The Ising ferromagnet in a field on the dice lattice, from its Lee–Yang zeros

The infinite dice lattice has sites A, B and C in each cell (r₁,r₂). The bonds are A–B, A–B(−1,0), A–B(0,−1), B–C, B–C(−1,0), B–C(0,−1) and their translates, where a bare letter means cell 0. Relative to all spins up, each bond of unlike spins has weight u = e^(−2βJ) = 3/5, and each down spin z = e^(−2βh) = 1/2. Bound p = lim (ln Z)/N per site.

Bounds are rounded outwards (lower ones down, upper ones up), and the table's gaps come from the printed numbers.

By Lee and Yang all zeros lie at z = e^(iθ), so p is the mean of g(x) = ½ ln(1/4 + (1/2)x) over x = 2 − 2cos θ in [0, 4], and g's derivatives alternate in sign. The cluster expansion p = Σ bₖzᵏ gives cₖ = ⟨cos kθ⟩ = −k bₖ, and then ⟨x⟩ = 2 − 2c₁, ⟨x²⟩ = 6 − 8c₁ + 2c₂, and so on.

A cell has two sites of coordination 3 and one site of coordination 6, six bonds, no triangles and three four-rings. Expanding the density of down spins on Weitz's tree of self-avoiding walks gives, per cell of three sites:
3b₁ = 2u³ + u⁶, so c₁ ≈ −0.1596
3b₂ = −u⁶ + 6u⁷ − 6u⁹ − (1/2)u¹², so c₂ ≈ −0.03983
3b₃ = 15u⁸ + (2/3)u⁹ − 36u¹⁰ + 6u¹¹ + 21u¹² − 18u¹³ + 12u¹⁵ + (1/3)u¹⁸, so c₃ ≈ −0.09063
3b₄ = 20u⁹ + 3u¹⁰ − 90u¹¹ + (95/2)u¹² + 126u¹³ − 207u¹⁴ − 54u¹⁵ + 264u¹⁶ − 18u¹⁷ − 108u¹⁸ + 36u¹⁹ − 20u²¹ − (1/4)u²⁴, so c₄ ≈ −0.04767
3b₅ = 15u¹⁰ + 24u¹¹ − 120u¹² + 138u¹³ + 321u¹⁴ − (5408/5)u¹⁵ − 288u¹⁶ + 2262u¹⁷ − 326u¹⁸ − 1956u¹⁹ + 1083u²⁰ + 608u²¹ − 1038u²² + 36u²³ + 353u²⁴ − 60u²⁵ + 30u²⁷ + (1/5)u³⁰, so c₅ ≈ −0.05036
3b₆ = 6u¹¹ + 84u¹² − 84u¹³ + 96u¹⁴ + 512u¹⁵ − (6075/2)u¹⁶ − 672u¹⁷ + (30608/3)u¹⁸ − 3456u¹⁹ − 14706u²⁰ + 13732u²¹ + 9558u²² − 20004u²³ − (1185/2)u²⁴ + 13476u²⁵ − 3690u²⁶ − 3498u²⁷ + 2988u²⁸ − 60u²⁹ − 903u³⁰ + 90u³¹ − 42u³³ − (1/6)u³⁶, so c₆ ≈ −0.04889
The next cₖ are about −0.0345, −0.0348, −0.0269, −0.0186.

For k = 0, 1, …, the moments mₖ = ⟨xᵏ⟩ begin 1, 36236/15625, then about 7.19675, 24.4898, 86.9939, 316.756. The means of (4 − x)xᵏ begin 26264/15625, then about 2.07967, 4.29718, 10.9654, 31.2197. These means, and the rules and series below, use the unrounded cₖ.

A Gauss, Radau or Lobatto rule replaces the spectrum by a few weighted nodes with the same moments up to order K, fixing none, one or both ends of x's range as nodes. The others are the roots of a polynomial that is orthogonal under the weight which vanishes at those ends. The rule integrates a Hermite interpolant of g, whose remainder has one sign, so rules with a node at 0 give lower bounds and the others upper bounds.
K = 1: Lobatto gives 0.4202 g(0) + 0.5798 g(4) ≈ −0.2913 + 0.2351, so p ≥ −0.057.
   Gauss gives g(2.319), so p ≤ 0.172.
K = 2: Radau gives 0.25268 g(0) + 0.74732 g(3.1032) ≈ −0.1751 + 0.2200, so p ≥ 0.044.
   Radau gives 0.6084 g(1.237) + 0.3916 g(4) ≈ −0.043 + 0.159, so p ≤ 0.116.
K = 3: Lobatto gives 0.1686 g(0) + 0.5205 g(2.066) + 0.3109 g(4) ≈ −0.117 + 0.065 + 0.126, so p ≥ 0.074.
   Gauss, from the roots of x² − 4.289x + 2.750, gives 0.4358 g(0.7848) + 0.5642 g(3.504) ≈ −0.096 + 0.196, so p ≤ 0.100.
K = 4: Radau, from the roots of x² − 5.0989x + 5.2631, gives 0.12065 g(0) + 0.40495 g(1.4374) + 0.47440 g(3.6615) ≈ −0.08363 − 0.00644 + 0.17380, so p ≥ 0.0837.
   Radau, from the roots of x² − 3.27628x + 1.49705, gives 0.33316 g(0.54890) + 0.41734 g(2.7274) + 0.24950 g(4) ≈ −0.1075 + 0.0999 + 0.1012, so p ≤ 0.0936.

Gaps are relative to the last row's midpoint, p ≈ 0.0898, and K = 9 is skipped.
K | p ≥ | p ≤ | gap/p
5 | 0.0873 | 0.0913 | 4.5%
6 | 0.0887 | 0.0904 | 1.9%
7 | 0.08934 | 0.09005 | 0.79%
8 | 0.08959 | 0.08990 | 0.35%
10 | 0.089745 | 0.089804 | 0.066%
These rules and 10 exact moments took 2 s. Up to K = 1 the lower rules don't beat the trivial p ≥ 0. The cluster expansion begins with about 0.07978 + 0.004979 + 0.003776 + 0.0007448 ≈ 0.08928. Over a range of z, K = 8 gives:
z | p ≥ | p ≤
1/10 | 0.016185 | 0.016186
1/4 | 0.041663 | 0.041664
1/2 | 0.08959 | 0.08990
3/4 | 0.1461 | 0.1550
9/10 | 0.171 | 0.212

The magnetization is M = ⟨(3/4)/(1/4 + (1/2)x)⟩. That function's derivatives have the opposite signs, so the K = 10 rules swap sides and give 0.7858 ≤ M ≤ 0.7871. Using only |cₖ| ≤ 1 beyond order 10 would leave a gap of 0.00016 in p, 2.7 times the one in the row K = 10.